Two-electron density-matrix bounds for HSiF⁻ with Si–F at 2.1 Å, (5e, 5o)

The model geometry is Cs, with these bond lengths in Å: Si–F 1.72; Si–H 1.58. Angle: H–Si–F 97°. From there Si–F is set to 2.1 Å, the pieces moving rigidly. H is the Coulomb Hamiltonian of 5 electrons in the 5 natural orbitals of a ²A″ CASSCF/cc-pVDZ solution, with 10 inner orbitals (8 a′, 2 a″) kept full. This finite model is defined by its integrals in double precision, and its lower bounds say nothing about the continuum.

Orbitals (Cs labels; main atomic weights):
1 (a′): σ(Si–H); H 1s 50%, Si 3p 40%
2 (a′): σ(Si–F); F 2p 72%, Si 3p 15%
3 (a″): Si 3pπ
4 (a′): σ*(Si–F, Si–H); Si 3p 47%, H 1s 17%, non-valence 15%
5 (a′): σ*(Si–H); Si 3p 52%, H 1s 23%, non-valence 20%

The determinant Φ with occupations |22100⟩ and unpaired spins up lies at −388.9170 hartree. E is H's lowest doublet eigenvalue, in millihartree (mEh) from there, and −E will be called the correlation energy. How closely does each positivity condition bound E, and what does it forbid?

Energy bounds are rounded outwards (lower ones down, upper ones up). The gaps and percentages that follow come from the printed numbers, and are rounded up where marked ≤ and down where marked ≥.

⟨H⟩ is linear in the one- and two-electron density matrices (the moments), so its minimum under conditions that every state obeys is a lower bound, here certified in interval arithmetic. The minimizing moments are called the optimum. With annihilators a, occupations n = a†a and their total N, ⟨B†B⟩ ≥ 0 for any linear combination B of monomials aa (D), a†a† (Q) or a†a (G). For aaa (T1) or a†aa (T2), the three-electron terms cancel in ⟨B†B + BB†⟩ ≥ 0. With S_z = S = 1/2, the sum rules are ⟨X(N↑ − 3)⟩ = ⟨X(N↓ − 2)⟩ = ⟨XS₊⟩ = 0 for X = 1 or a†a. They fix 3 ↑↑, 6 ↑↓ and 1 ↓↓ electron pairs, and 1, 6 and 3 hole pairs. The 273 distinct moments fill blocks of these sizes.
operators | A′ | A″
D, Q, ΔS_z = 0 | 17 | 8
D, Q, ΔS_z = ±1 | 6 | 4
G, ΔS_z = 0 | 34 | 16
G, ΔS_z = ±1 | 17 | 8
T1, ΔS_z = ±1/2 | 28 | 22
T1, ΔS_z = ±3/2 | 4 | 6
T2, ΔS_z = ±1/2 | 104 | 71
T2, ΔS_z = ±3/2 | 28 | 22

H couples Φ by V = 126 mEh to a function with occupations |20120⟩ that lies Δ = 1668 above it, so those two alone reach about Δ/2 − √(V² + Δ²/4) = −9.5. Full CI (35 ²A″ functions) gives a state Ψ with the leading weights |22100⟩ 0.975, |20120⟩ 0.0059, |11111⟩ 0.0039, |02111⟩ 0.0034, |20111⟩ 0.0033, |02102⟩ 0.0030 and occupations 1.976, 1.974, 1.000, 0.029, 0.021. Ψ proves E ≤ −37.4646 and is numerically exact, so a lower bound's gap to that is its own slack. Among cheaper upper bounds, CISD (26 functions) gives −37.00 and CISDT (34 functions) gives −37.05, with excitations counted by orbital occupations.

In the ladder, Pauli caps each spin orbital at one electron. An eigenvalue is the least value of a condition's mean square over B with coefficients of norm 1, and the last column has those below −10⁻⁵ of the next two conditions, at each optimum.
conditions | E ≥ | gap | gap over −E | seconds | eigenvalues
D | −1814 | 1776.5354 | 4742% | 0.04 | Q −1.5, G −3.8
D+Pauli | −1039 | 1001.5354 | 2673% | 0.04 | Q −1.0, G −2.0
DQ | −47.91 | 10.4454 | 28% | 0.05 | G −0.075, T1 −0.032
DG | −37.670 | 0.2054 | 0.55% | 0.09 | Q −0.011, T1 −0.010
DQG | −37.5977 | 0.1331 | 0.36% | 0.1 | T1 −0.00040, T2 −0.00062
DQG+T1 | −37.4701 | 0.0055 | 0.015% | 0.2 | T2 −0.00003
DQG+T2 | −37.4647 | 0.0001 | ≤ 0.00027% | 0.7 | –
DQG+T1+T2 | −37.4647 | 0.0001 | ≤ 0.00027% | 1.0 | –

D alone lets orbital 1 [σ(Si–H)] hold 2.38 electrons, and Pauli closes 44% of the D gap.

The D+Pauli optimum violates Q, for example on orbital 1 [σ(Si–H)]. For B = a†₁↑a†₁↓, B†B = (1−n₁↑)(1−n₁↓) = 1 − n₁↑ − n₁↓ + n₁↑n₁↓ has the mean 0.009 in Ψ, but −0.412 in that optimum. In all, Q closes 99% of the D+Pauli gap. Imposing this inequality alone gives E ≥ −982, or 5.8% of the gain from Q.

The DQ optimum violates G, for example on orbitals 4 [σ*(Si–F, Si–H)] and 5 [σ*(Si–H)]. Take B₁ = a†₅↑a₄↓ and B₂ = a†₄↑a₅↓.
rounded mean of | Ψ | DQ
B₁†B₁ = n₄↓(1−n₅↑) = n₄↓ − n₄↓n₅↑ | 0.009 | −0.003
B₂†B₂ = (1−n₄↑)n₅↓ = n₅↓ − n₄↑n₅↓ | 0.005 | −0.003
B₁†B₂ = a†₄↓a₅↑a†₄↑a₅↓ = −a†₄↑a†₄↓a₅↓a₅↑ | −0.006 | −0.009
The last column's −0.003 for B₁ is already impossible, and the cross term makes it worse. For B = B₁ + B₂, ⟨B†B⟩ = −0.003 − 0.003 − 2×0.009 = −0.024, against 0.002 in Ψ. In all, G closes 99% of the DQ gap. Imposing this 2×2 block alone gives E ≥ −46.02, or 18% of the gain from G. All of G on these 2 orbitals gives E ≥ −41.93, or 58% of that gain.

The DG optimum violates Q, for example on orbitals 1 [σ(Si–H)], 2 [σ(Si–F)] and 4 [σ*(Si–F, Si–H)]. Take B₁ = a†₄↑a†₄↓, B₂ = a†₂↑a†₂↓ and B₃ = a†₁↑a†₁↓.
rounded mean of | Ψ | DG
B₁†B₁ = (1−n₄↑)(1−n₄↓) = 1 − n₄↑ − n₄↓ + n₄↑n₄↓ | 0.9801 | 0.9808
B₂†B₂ = (1−n₂↑)(1−n₂↓) = 1 − n₂↑ − n₂↓ + n₂↑n₂↓ | 0.0109 | 0.0092
B₃†B₃ = (1−n₁↑)(1−n₁↓) = 1 − n₁↑ − n₁↓ + n₁↑n₁↓ | 0.0091 | 0.0075
B₁†B₂ = a₄↓a₄↑a†₂↑a†₂↓ = a†₂↑a†₂↓a₄↓a₄↑ | −0.0764 | −0.0765
B₁†B₃ = a₄↓a₄↑a†₁↑a†₁↓ = a†₁↑a†₁↓a₄↓a₄↑ | −0.0511 | −0.0580
B₂†B₃ = a₂↓a₂↑a†₁↑a†₁↓ = a†₁↑a†₁↓a₂↓a₂↑ | 0.0027 | −0.0047
For B = B₁ + 5B₂ + 5B₃, the last column gives ⟨B†B⟩ = 0.9808 + 25×0.0092 + 25×0.0075 − 10×0.0765 − 10×0.0580 − 50×0.0047 = −0.1817, against 0.3401 in Ψ. In all, Q closes 35% of the DG gap. Imposing this 3×3 block alone gives E ≥ −37.6631, or 9.5% of the gain from Q. All of Q on these 3 orbitals gives E ≥ −37.6585, or 16% of that gain.

The DQG optimum violates T1, for example on orbitals 2 [σ(Si–F)] and 3 [Si 3pπ]. For B = a₃↓a₃↑a₂↓ (braces are anticommutators), {B†, B} = n₂↓n₃↑n₃↓ + (1−n₂↓)(1−n₃↑)(1−n₃↓) = 1 − n₂↓ − n₃↑ − n₃↓ + n₂↓n₃↑ + n₂↓n₃↓ + n₃↑n₃↓ has the rounded mean 0.00000 in Ψ, but −0.00012 in that optimum. In all, T1 closes 96% of the DQG gap. Imposing this inequality alone gives E ≥ −37.5971, or 0.5% of the gain from T1. All of T1 on these 2 orbitals gives E ≥ −37.5971, or 0.5% of that gain.

The DQG optimum violates T2, for example on orbitals 3 [Si 3pπ] and 4 [σ*(Si–F, Si–H)]. For B = a†₄↓a₃↓a₃↑, {B†, B} = n₃↑n₃↓(1−n₄↓) + (1−n₃↑)(1−n₃↓)n₄↓ = n₄↓ + n₃↑n₃↓ − n₃↑n₄↓ − n₃↓n₄↓ has the rounded mean 0.00000 in Ψ, but −0.00015 in that optimum. In all, T2 closes 99.9% of the DQG gap. Imposing this inequality alone gives E ≥ −37.5960, or 1.3% of the gain from T2. All of T2 on these 2 orbitals gives E ≥ −37.5960, or 1.3% of that gain.

T2 closes 98% of the DQG+T1 gap. Its eigenvalue −0.00003 at that optimum belongs to B = 0.35 n₄↓a₂↑ + 0.32 n₅↑a₂↑ − 0.30 n₂↓a₂↑ + 0.29 a†₂↓a₅↓a₂↑ + 0.28 n₄↑a₂↑ + …

The optima's moments, here and above, are uncertified. In this selection, n with no arrow counts both spins, and S is an orbital's spin.
rounded mean of | Ψ | DQG+T1+T2 | DQG+T1 | DQG | DQ
n₁ | 1.976 | 1.976 | 1.976 | 1.976 | 1.975
n₂ | 1.974 | 1.974 | 1.974 | 1.974 | 1.975
n₃ | 1.000 | 1.000 | 1.000 | 1.000 | 1.000
n₄ | 0.029 | 0.029 | 0.029 | 0.029 | 0.025
n₅ | 0.021 | 0.021 | 0.021 | 0.021 | 0.025
a†₄↑a†₄↓a₂↓a₂↑ | −0.076 | −0.076 | −0.076 | −0.076 | −0.083
a†₅↑a†₅↓a₁↓a₁↑ | −0.055 | −0.055 | −0.055 | −0.055 | −0.080
a†₄↑a†₄↓a₁↓a₁↑ | −0.051 | −0.051 | −0.051 | −0.057 | −0.060
S₄·S₅ | −0.008 | −0.008 | −0.008 | −0.007 | −0.004

So −37.4647 ≤ E ≤ −37.4646. CISD provably holds at least 37.00/37.5977 ≥ 98.4% of the correlation energy by DQG, and 37.00/37.4647 ≥ 98.7% by DQG+T1+T2.